Four protons and seven neutrons in the 0h11/2 shell with an attraction in J = 2 pairs alone: bounds on the lowest I = 1/2, T = 3/2 level

Four protons and seven neutrons occupy one j = 11/2 orbit, a finite basis of 24 states. In MeV,
H = −n₂,
where n_J counts the pairs of angular momentum J = 0, …, 11 (isospin 1 for even J, 0 for odd). The lowest level thus has as many J = 2 pairs as its quantum numbers permit. Bound E, the lowest of the 151 levels with total spin I = 1/2 and isospin T = 3/2.

Bounds are rounded outwards (lower ones down, upper ones up), and the certificate's collected terms down. Gaps and percentages come from the printed numbers.

⟨H⟩ depends only on the mean n_J ≥ 0, so minimizing it under any conditions that every state obeys bounds E from below. There are 11·10/2 = 55 pairs, so E ≥ 55·(−1) = −55. Written as a sum over pairs, T² fixes Y = n₀ + n₂ + n₄ + n₆ + n₈ + n₁₀ at T(T + 1)/2 + 3·11·9/8 = 39. Likewise I² fixes X = 2 n₁ + 6 n₂ + 12 n₃ + 20 n₄ + 30 n₅ + 42 n₆ + 56 n₇ + 72 n₈ + 90 n₉ + 110 n₁₀ + 132 n₁₁ at I(I + 1) + 11·9·j(j + 1) = 3/4 + 14157/4 = 3540. These sum rules give −27.52, at n₂ ≈ 27.52, n₁₀ = 597/52 and n₁₁ = 16.

The square of the rank-k multipole operator (k = 2, …, 11) can't be negative. Recoupled into pairs, it is G_k = 11 + 2 Σ R_k(J) n_J ≥ 0, with R_k(J) = −12(−1)^J{11/2 11/2 J; 11/2 11/2 k} (a 6j symbol). The isovector one (k ≥ 1) is G′_k = 33 + 2 (Σ_(J even) − 3 Σ_(J odd)) R_k(J) n_J ≥ 0. The SO(5) quasi-spin Casimir gives n₀ = [(11 − v)(19 − v)/4 + t(t + 1) − 15/4]/12 at seniority v and reduced isospin t. State counting allows (v, t) = (3, 1/2), (5, 5/2), (5, 3/2), (5, 1/2) and (7, 5/2), with n₀ = 29/12, 13/6, 7/4, 3/2 and 17/12, and four more, down to 1/6, so 1/6 ≤ n₀ ≤ 29/12.

Of these 23 inequalities the minimum violates eight. Each step imposes the violated one that raises the bound most. Only the closest runners-up are named, and bounds come from the unrounded minima.
1. G₁₁ = 11 − (1352078 n₀ − 1144066 n₁ + 817190 n₂ − 490314 n₃ + 245157 n₄ − 100947 n₅ + 33649 n₆ − 8855 n₇ + 1771 n₈ − 253 n₉ + 23 n₁₀ − n₁₁)/676039 is −22.3 there. Imposing G₁₁ ≥ 0 gives E ≥ −18.84, at n₁ ≈ 6.95, n₂ ≈ 18.83, n₁₀ ≈ 20.17 and n₁₁ ≈ 9.05. In its place, G′₁ (which was −86) would give −20.11, G₈ (which was −17) would give −21.54 and G₃ (which was −17) would give −21.84.
2. G′₁₁ = 33 − (1352078 n₀ + 3432198 n₁ + 817190 n₂ + 1470942 n₃ + 245157 n₄ + 302841 n₅ + 33649 n₆ + 26565 n₇ + 1771 n₈ + 759 n₉ + 23 n₁₀ + 3 n₁₁)/676039 is −25 there. Imposing G′₁₁ ≥ 0 gives E ≥ −13.65, at n₂ ≈ 13.65, n₃ ≈ 6.17, n₅ ≈ 6.89, n₁₀ ≈ 25.35 and n₁₁ ≈ 2.95. In its place, G₃ (which was −31) would give −14.06, G₈ (which was −8.9) would give −15.92 and G₅ (which was −8.9) would give −17.19.
3. Imposing n₀ ≥ 1/6 gives E ≥ −13.38, at n₀ = 1/6, n₂ ≈ 13.37, n₃ ≈ 6.14, n₅ ≈ 7.02, n₁₀ ≈ 25.46 and n₁₁ ≈ 2.84. In its place, G₃ (which was −20) would give −13.52.
4. G₃ = 11 − (6006 n₀ + 4998 n₁ + 3198 n₂ + 1006 n₃ − 1058 n₄ − 2450 n₅ − 2730 n₆ − 1722 n₇ + 294 n₈ + 2358 n₉ + 2574 n₁₀ − 2178 n₁₁)/3003 is −19.7 there. Imposing G₃ ≥ 0 gives E ≥ −13.24, at n₀ = 1/6, n₁ ≈ 3.24, n₂ ≈ 13.24, n₅ ≈ 0.113, n₆ ≈ 2.05, n₈ ≈ 23.54 and n₁₁ ≈ 12.65. In its place, G₄ (which was −12) would give no gain.
5. G₈ = 11 + (92378 n₀ − 646 n₁ − 47158 n₂ + 4522 n₃ + 36499 n₄ − 15485 n₅ − 25365 n₆ + 36411 n₇ − 22287 n₈ + 7681 n₉ − 1463 n₁₀ + 121 n₁₁)/46189 is −14.7 there. Imposing G₈ ≥ 0 gives E ≥ −11.55, at n₀ = 1/6, n₁ ≈ 3.23, n₂ ≈ 11.55, n₄ ≈ 4.88, n₆ ≈ 8.83, n₇ ≈ 2.41, n₁₀ ≈ 13.58 and n₁₁ ≈ 10.36. In its place, G′₁ (which was −38) would give −12.64.
6. G′₄ = 33 + (6006 n₀ − 12978 n₁ + 1614 n₂ + 3174 n₃ − 2593 n₄ + 7035 n₅ − 525 n₆ − 4977 n₇ + 2373 n₈ − 999 n₉ − 2871 n₁₀ − 3267 n₁₁)/3003 is −8.42 there. Imposing G′₄ ≥ 0 gives E ≥ −11.31, at n₀ = 1/6, n₁ ≈ 2.26, n₂ ≈ 11.31, n₃ ≈ 2.32, n₄ ≈ 5.79, n₆ ≈ 8.08, n₇ ≈ 0.356, n₁₀ ≈ 13.67 and n₁₁ ≈ 11.07. In its place, G₅ (which was −4.0) would give −11.41.
7. G′₁ = 33 − (286 n₀ − 834 n₁ + 262 n₂ − 714 n₃ + 206 n₄ − 498 n₅ + 118 n₆ − 186 n₇ − 2 n₈ + 222 n₉ − 154 n₁₀ + 726 n₁₁)/143 is −19 there. Imposing G′₁ ≥ 0 gives E ≥ −11.19, at n₀ = 1/6, n₁ ≈ 1.67, n₂ ≈ 11.19, n₃ ≈ 2.12, n₄ ≈ 3.04, n₆ ≈ 9.35, n₇ ≈ 3.93, n₁₀ ≈ 15.26 and n₁₁ ≈ 8.27. In its place, G′₂ (which was −11) would give −11.25.
8. G₅ = 11 − (14586 n₀ + 8466 n₁ − 102 n₂ − 5950 n₃ − 5695 n₄ − 307 n₅ + 4953 n₆ + 4269 n₇ − 2445 n₈ − 5625 n₉ + 4851 n₁₀ − 1089 n₁₁)/7293 is −4.58 there. Imposing G₅ ≥ 0 gives E ≥ −10.98, at n₀ = 1/6, n₁ ≈ 0.816, n₂ ≈ 10.98, n₃ ≈ 4.12, n₄ ≈ 3.75, n₆ ≈ 8.73, n₇ ≈ 2.25, n₁₀ ≈ 15.38 and n₁₁ ≈ 8.82.
Now all 23 hold, and G′₁₁ and G′₄ are no longer tight. For a certificate, subtract the conditions with rounded multipliers, collect terms, and give all 55 pairs the lowest coefficient:
H ≥ H − 0.3886 G₁₁ − 1.07 (n₀ − 1/6) − 0.1916 G₃ − 0.1753 G₈ − 0.02054 G′₁ − 0.04604 G₅ − 0.2813 (Y − 39) − 0.002775 (X − 3540)
≥ 11.4777 − 0.4084 n₀ − 0.4082 n₁ − 0.4083 n₂ − 0.4083 n₃ − 0.4083 n₄ − 0.3123 n₅ − 0.4083 n₆ − 0.4084 n₇ − 0.3925 n₈ − 0.1323 n₉ − 0.4083 n₁₀ − 0.4084 n₁₁
≥ 11.4777 − 55·0.4084 ≥ −10.99. The unrounded certificate, which isn't printed, proves the stronger −10.98.
Leaving out one group at a time, the linear program falls to −18.52 without the odd-rank G_k, to −12.03 without the even-rank G_k, to −11.44 without the G′_k and to −11.16 without seniority.

Trial states in this sector bound E from above. One of greatest G₂, with n_J ≈ 0.97, 1.03, 5.36, 1.92, 7.07, 2.33, 6.78, 1.80, 6.63, 2.62, 12.19, 6.30, gives E ≤ −5.36. The best I = 1/2, T = 3/2 vector in 17,939 determinants (6 s), with n_J ≈ 0.35, 0.77, 6.71, 1.52, 5.40, 2.40, 6.76, 2.90, 7.60, 3.41, 12.18, 5.00, gives E ≤ −6.71. The best vector's excess of 4.28 MeV over −10.99 comes from the certificate's terms (multiplier times value in the unrounded state), led by 0.3886·2.68 for G₁₁ (24%), 0.2761·3.41 for n₉ (22%), 0.1753·3.54 for G₈ (14%), 0.1916·2.80 for G₃ (13%) and 0.04604·6.59 for G₅ (7%).

For O of the form a†a†a† (T1) or a†a†a (T2), the three-body terms of O†O + OO† ≥ 0 cancel, which leaves 61 matrix conditions on the n_J, of size ≤ 12. Step 8 violates 41, above all T2 at rank 7/2 and isospin 1/2. That one implies −3 n₀ + 9 n₁ + 6 n₂ + 12 n₃ + 21 n₄ − 2 n₅ + 5 n₆ − 12 n₇ + 18 n₈ + 95 n₉ − 24 n₁₀ − 23 n₁₁ ≥ 0, where step 8 has −354, and this cut alone gives −10.34. With all 61, a minimum (uncertified) has n_J ≈ 0.18, 0.88, 7.97, 1.72, 5.12, 1.80, 7.41, 2.71, 5.54, 3.00, 12.77, 5.88.
conditions | E ≥ | gap | time
sum rules | −27.52 | 553% | <1 ms
linear program | −10.98 | 114% | 3 ms
+ T1 | −10.07 | 89% | 30 ms
+ T2 | −7.98 | 34% | 0.1 s
Gaps to the upper bound are shares of the 3.76 MeV of binding below −2.95, the mean energy of all T = 3/2 states. So −7.98 ≤ E ≤ −6.71 MeV, with the lower bound from the T2 row, whose own certificate isn't printed.

Nearby spins have these numbers of levels, two lower bounds and upper bound.
I | levels | linear program | + T1, T2 | E ≤
1/2 | 151 | −10.98 | −7.98 | −6.71
3/2 | 298 | −10.97 | −8.01 | −6.79
5/2 | 433 | −10.96 | −8.03 | −6.69
7/2 | 556 | −10.94 | −8.03 | −6.85
9/2 | 659 | −10.91 | −8.02 | −6.60
11/2 | 744 | −10.88 | −7.98 | −6.72
13/2 | 804 | −10.85 | −7.94 | −6.58
15/2 | 845 | −10.81 | −7.89 | −6.61
The lowest T = 3/2 level lies at or below −6.85. Run on all 34 possible spins, listed or not, the linear program leaves I ≤ 53/2 for it, the least bound among the rest being −6.68 at I = 55/2. Adding T1 and T2 leaves I ≤ 31/2, the least bound among the rest being −6.75 at I = 33/2.